Closed-form bounds for a C₂₀H₁₄ hydrocarbon with four hexagons in the Hubbard model

The molecule is C₂₀H₁₄, with the SMILES C=C1C=CC=C2C=CC3=C4C(=C)C=CC=C4C=CC3=C12. Its 20 carbons, numbered in that order, have one π orbital each, and the 23 bonds are 1–2–…–12, 13–14–…–20, 2–20, 6–20, 9–19, 10–16 and 11–13. The Hamiltonian is H = −t Σ hᵢⱼ + U Σ nᵢ↑nᵢ↓, where hᵢⱼ = Σσ (c†ᵢσ cⱼσ + h.c.) hops along a bond. Here t = 1 and U = 8, so energies are in units of t.

We bracket E₀, the lowest energy of this finite lattice model with 20 π electrons, from the bond graph and its spectrum. Working figures are rounded, while bounds come from interval arithmetic.

Bounds are rounded outwards (lower ones down, upper ones up), and working figures to the nearest. Gaps and percentages come from the printed bounds.

The graph is bipartite, with the 10 atoms 1, 3, 5, 7, 9, 11, 14, 16, 18 and 20 on one sublattice and 10 on the other, so by Lieb's theorem the ground state has spin 0. Its adjacency matrix A has no zero eigenvalues, and the eigenvalues are ±x, where y = x² solves y¹⁰ − 23y⁹ + 219y⁸ − … + 1 = 0. So x = 2.52983, 2.23617, 1.75899, 1.61803, 1.43760, 1.21725, 1.08896, 0.87615, 0.61803 and 0.06019. Dropping the repulsion gives E₀ ≥ −2Σx ≥ −26.883.

Langer and Mattis's bound splits H − 40 by spin, into two copies of Tσ + 2Σsᵢ(nᵢσ − ½), where Tσ is one spin's hopping and sᵢ = 2nᵢ,−σ − 1 = ±1 is conserved. With s the diagonal matrix of those signs, each is at least −½tr√(A² + 4 − 2(As + sA)). Changing sign on one sublattice reverses only the last term, so by concavity it can be dropped:
E₀ ≥ 40 − tr√(A² + 4) ≈ 40 − 2(3.2249 + 3.0001 + 2.6635 + 2.5726 + 2.4631 + 2.3413 + 2.2772 + 2.1835 + 2.0933 + 2.0009) = −9.6408, and the certified bound is E₀ ≥ −9.641.

Counting closed walks avoids the eigenvalues. From tr A² = 46, Jensen's inequality gives E₀ ≥ 40 − 20√(23/10 + 4) ≥ −10.200. The graph has 23 bonds, 34 two-bond paths, 50 three-bond paths, eight three-armed stars and four 6-cycles, so tr A⁴ = 2×23 + 4×34 = 182 and tr A⁶ = 2×23 + 12×34 + 6×50 + 12×8 + 12×4 = 898. The Gauss rule with these moments of y = x² has nodes at the roots of 127y² − 799y + 682, 1.0184 and 5.2729, with weights 13.9754 and 6.0246. It can only overestimate √(y + 4), whose fourth derivative is negative, so E₀ ≥ −9.654, which recovers 98% of the 0.559 that Jensen lost.

For upper bounds, let the two spins fill the negative levels of −A with opposite staggered potentials ±Δ. At Δ = 3.7, with ω = √(x² + Δ²), each eigenvalue ±x contributes −x²/ω to the hopping energy and Δ/ω to the total staggered moment.

x | eigenvalues | ω | x²/ω | Δ/ω
2.52983 | 2 | 4.48219 | 1.42788 | 0.82549
2.23617 | 2 | 4.32325 | 1.15664 | 0.85584
1.75899 | 2 | 4.09683 | 0.75523 | 0.90314
1.61803 | 2 | 4.03832 | 0.64829 | 0.91622
1.43760 | 2 | 3.96947 | 0.52065 | 0.93211
1.21725 | 2 | 3.89509 | 0.38040 | 0.94991
1.08896 | 2 | 3.85692 | 0.30746 | 0.95931
0.87615 | 2 | 3.80232 | 0.20189 | 0.97309
0.61803 | 2 | 3.75126 | 0.10182 | 0.98634
0.06019 | 2 | 3.70049 | 0.00098 | 0.99987

The hopping energy is −11.00248, and the moment per atom is m = 0.930132. Each atom's double occupancy is (1 − mᵢ²)/4, and uneven moments only lower the total, so this spin-density wave's repulsion is at most 40(1 − m²) ≈ 5.39418, and E₀ ≤ −5.608. A self-consistent unrestricted determinant reaches −5.621, with |n↑ − n↓| = 0.97 (1, 12), 0.94 (3, 4, 5, 7, 8, 13, 14, 15, 17, 18) and 0.91 (2, 6, 9, 10, 11, 16, 19, 20) on the atoms in brackets.

A product of singlets puts the six-electron ground state on the hexagons {2, 3, 4, 5, 6, 20} and {9, 10, 16, 17, 18, 19} (at most −2.0481 each) and the two-electron one on 7–8, 11–13 and 14–15 (4 − √20 = −0.4721 each), and leaves one electron on each of atoms 1 and 12. The other eight bonds average to zero, so E₀ ≤ −5.512.

With the unrestricted determinant, −9.641 ≤ E₀ ≤ −5.621, a gap of 72% of that state's binding energy from separate atoms. Redoing the closed-form constructions at other U, with Δ retuned (to 0, the free determinant, for U ≤ 0.5), gives:

U | E₀ ≥ | ≤ spin-density wave | ≤ product of singlets | gap to the best of these
0.5 | −24.652 | −24.382 | −19.847 | 1.1%
1 | −22.721 | −21.886 | −17.886 | 3.8%
2 | −19.472 | −17.109 | −14.527 | 14%
4 | −14.815 | −10.501 | −9.822 | 41%
16 | −5.440 | −2.856 | −2.859 | 90%